Two-dimensional BeB⁸⁺ at a bond length of 0.05: from a local energy fitted at a few configurations to a proof

An electron moves in the xz plane around two fixed nuclei on the z axis: A, of charge 5, at z = −0.025, and B, of charge 4, at z = 0.025. The boron nucleus is A, not B. The electron's distances are a from A and b from B. E is the ground-state energy. In atomic units, without the constant Coulomb energy between A and B,
  H = −∇²/2 + V, with V = −5/a − 4/b.
A large variational calculation gives E ≈ −127.6301 (computed), and the continuum starts at 0. The task is to prove a lower bound without a basis set.

The configurations are |a − b| ≤ 0.05 ≤ a + b. Let c = (a² + b² − 0.0025)/(2ab), the cosine of the angle between the directions to A and B. The lowest state is unique and has no nodes, so it is a function of a and b. With Δ = ∇²,
  |∇a|² = 1, |∇b|² = 1, ∇a·∇b = c, Δa = 1/a, Δb = 1/b.

The local energy of φ = exp(−S) is
  W = Hφ/φ = V + ΔS/2 − |∇S|²/2.
For any state ψ of this form, integration by parts gives ⟨ψ|H − W|ψ⟩ = ∫|∇ψ − ψ∇φ/φ|²/2 ≥ 0, so E ≥ inf W (Barta's inequality). Here S must be finite inside the region. It may have cusps, but no kink across a line, which would add a delta function to W. It is easy to choose the coefficients that maximize the lowest W on a sample of configurations, but that proves nothing, since the optimum tends to push W down wherever it is not sampled. So minimize W numerically to find a counterexample, a simple configuration where W is lower, add it to the sample, and optimize again. The coefficients are rounded one at a time, optimizing the rest again. Rounding can lower W a little. The final bound is a round number just below inf W, and its gap to E comes from the printed numbers. Where W can diverge, the constraint is that its leading coefficient is not negative. Limits are for ε → 0⁺.

Take S = αa + βb + γ(a − b)² + δ ln(0.02 + a² + b²), for which
  ∂S/∂a = α + 2γ(a − b) + 2δa/(0.02 + a² + b²),
  ∂S/∂b = β − 2γ(a − b) + 2δb/(0.02 + a² + b²),
  ΔS = α/a + 2γ(a − b)/a + β/b − 2γ(a − b)/b + 4γ − 4γc + 8δ/(0.02 + a² + b²) − 4δa²/(0.02 + a² + b²)² − 4δb²/(0.02 + a² + b²)² − 8δabc/(0.02 + a² + b²)².
The last two terms of S were picked by scanning about 40 simple ones, with constants sized from the variational wave function. That scan already optimized S over all configurations, and proved E ≥ −129.21 with
  S = 8.375a + 6.27b − 17.6(a − b)² + 0.08 ln(0.02 + a² + b²).
Here the coefficients are found again from a sample, and the known optimum's gap to E sets how finely to round, and when to stop.

Begin with a sample of typical configurations, drawn at random from the variational wave function and moved to the nearest points of a coarse grid:
  a = 0.01, b = 0.06 (on the axis, on the side of A): W ≈ −566.67 + 50α + 8.3333β − 4.1667γ + 151.33δ − (0.70711α + 0.70711β + 4.177δ)²
  a = 0.0375, b = 0.0125 (between A and B, on the side of B): W ≈ −453.3 + 13.33α + 40β + 2.667γ + 182.8δ − (0.7071α − 0.7071β + 0.07071γ + 1.64δ)²
  a = 0.05, b = 0.05 (in the midplane): W = −α²/2 − αβ/2 − 6αδ − β²/2 − 6βδ − 24δ² + 10α + 10β + γ + 136δ − 180
  a = 0.075, b = 0.075 (in the midplane): W = −0.5α² − 7αβ/9 − 128αδ/15 − 0.5β² − 128βδ/15 − 40.96δ² + 20α/3 + 20β/3 + 4γ/9 + 87.04δ − 120
  a = 0.0125, b = 0.0375 (between A and B, on the side of A): W ≈ −506.67 + 40α + 13.333β + 2.6667γ + 182.82δ − (0.70711α − 0.70711β − 0.070711γ − 1.6397δ)²

Round 1. The best coefficients for the sample are about δ = −0.25, γ = 11, β = 5.27 and α = 12.21, and the lowest W in it is then −124.08. That is above the computed E, so W must be lower somewhere else.
A counterexample is a = 0.05, b = ε (at B), where
  εW → β/2 − γ/20 − 4.
With these coefficients that is −1.9, so W → −∞. Add it to the sample.

Round 2. The best coefficients for the sample are about δ = 0.071, γ = −17.12, β = 6.29 and α = 8.342, and the lowest W in it is then −128.34.
A counterexample is a = 0.052, b = 0.002 (on the axis, on the side of B), where
  W ≈ −2096.154 + 9.615385α + 250β − 24.03846γ + 164.8394δ − (0.7071068α + 0.7071068β + 3.363023δ)².
With these coefficients that is −132.25. Add it to the sample.

Round 3. The best coefficients for the sample are about δ = 0.07, γ = −17.15, β = 6.304 and α = 8.341, and the lowest W in it is then −128.41.
A counterexample is a = 0.01, b = 0.05 (on the side of A), where
  W ≈ −580 + 50α + 10β − 1.4γ + 166.4δ − (0.7071α + 0.07071β − 0.05091γ + 0.9386δ)² − (0.7036β + 0.05628γ + 3.113δ)².
With these coefficients that is −130.89. Add it to the sample.

Round 4. The best coefficients for the sample are about δ = 0.075, γ = −17.6, β = 6.255 and α = 8.372, and the lowest W in it is then −128.72.
A counterexample is a = 0.02, b = 0.05 (on the side of A), where
  W ≈ −330 + 25α + 10β + 0.7γ + 162.09δ − (0.70711α + 0.14142β − 0.033941γ + 1.8527δ)² − (0.69282β + 0.041569γ + 3.0254δ)².
With these coefficients that is −129.84. Add it to the sample.

Round 5. The best coefficients for the sample are about δ = 0.069, γ = −16.6, β = 6.36 and α = 8.404, and the lowest W in it is then −128.95.
A counterexample is a = 0.06, b = 0.01 (on the axis, on the side of B), where
  W ≈ −483.33 + 8.3333α + 50β − 4.1667γ + 151.33δ − (0.70711α + 0.70711β + 4.177δ)².
With these coefficients that is −130.78. Add it to the sample.

Round 6. The best coefficients for the sample are about δ = 0.088, γ = −17.5, β = 6.26 and α = 8.33, and the lowest W in it is then −128.97.
A counterexample is a = 0.08, b = 0.1 (on the side of A), where
  W ≈ −102.5 + 6.25α + 5β + 0.2125γ + 64.15δ − (0.7071α + 0.6143β − 0.003712γ + 6.483δ)² − (0.3502β + 0.01401γ + 1.924δ)².
With these coefficients that is −129.25. Add it to the sample.

Round 7. The best coefficients for the sample are about δ = 0.085, γ = −18, β = 6.21 and α = 8.38, and the lowest W in it is then −129.09.
A counterexample is a = 0.055, b = 0.005 (on the axis, on the side of B), where
  W ≈ −890.91 + 9.0909α + 100β − 9.0909γ + 159.98δ − (0.70711α + 0.70711β + 3.6813δ)².
With these coefficients that is −129.48. Add it to the sample.

Round 8. The best coefficients for the sample are about δ = 0.081, γ = −17.8, β = 6.24 and α = 8.39, and the lowest W in it is then −129.14.
No configuration is much lower now. With S = 8.39a + 6.24b − 17.8(a − b)² + 0.081 ln(0.02 + a² + b²), the inequality W ≥ −129.3, with its denominators cleared, was verified rigorously for all configurations by Bernstein subdivision. That proves E ≥ −129.3, which leaves a gap of 1.7 to the computed E. This bound is worse than the −129.21 that the scan had already proved. Without rounding, the lowest W in the sample could reach −129.11 (computed). So no coefficients can give more than about that, and the rest of the gap needs more terms.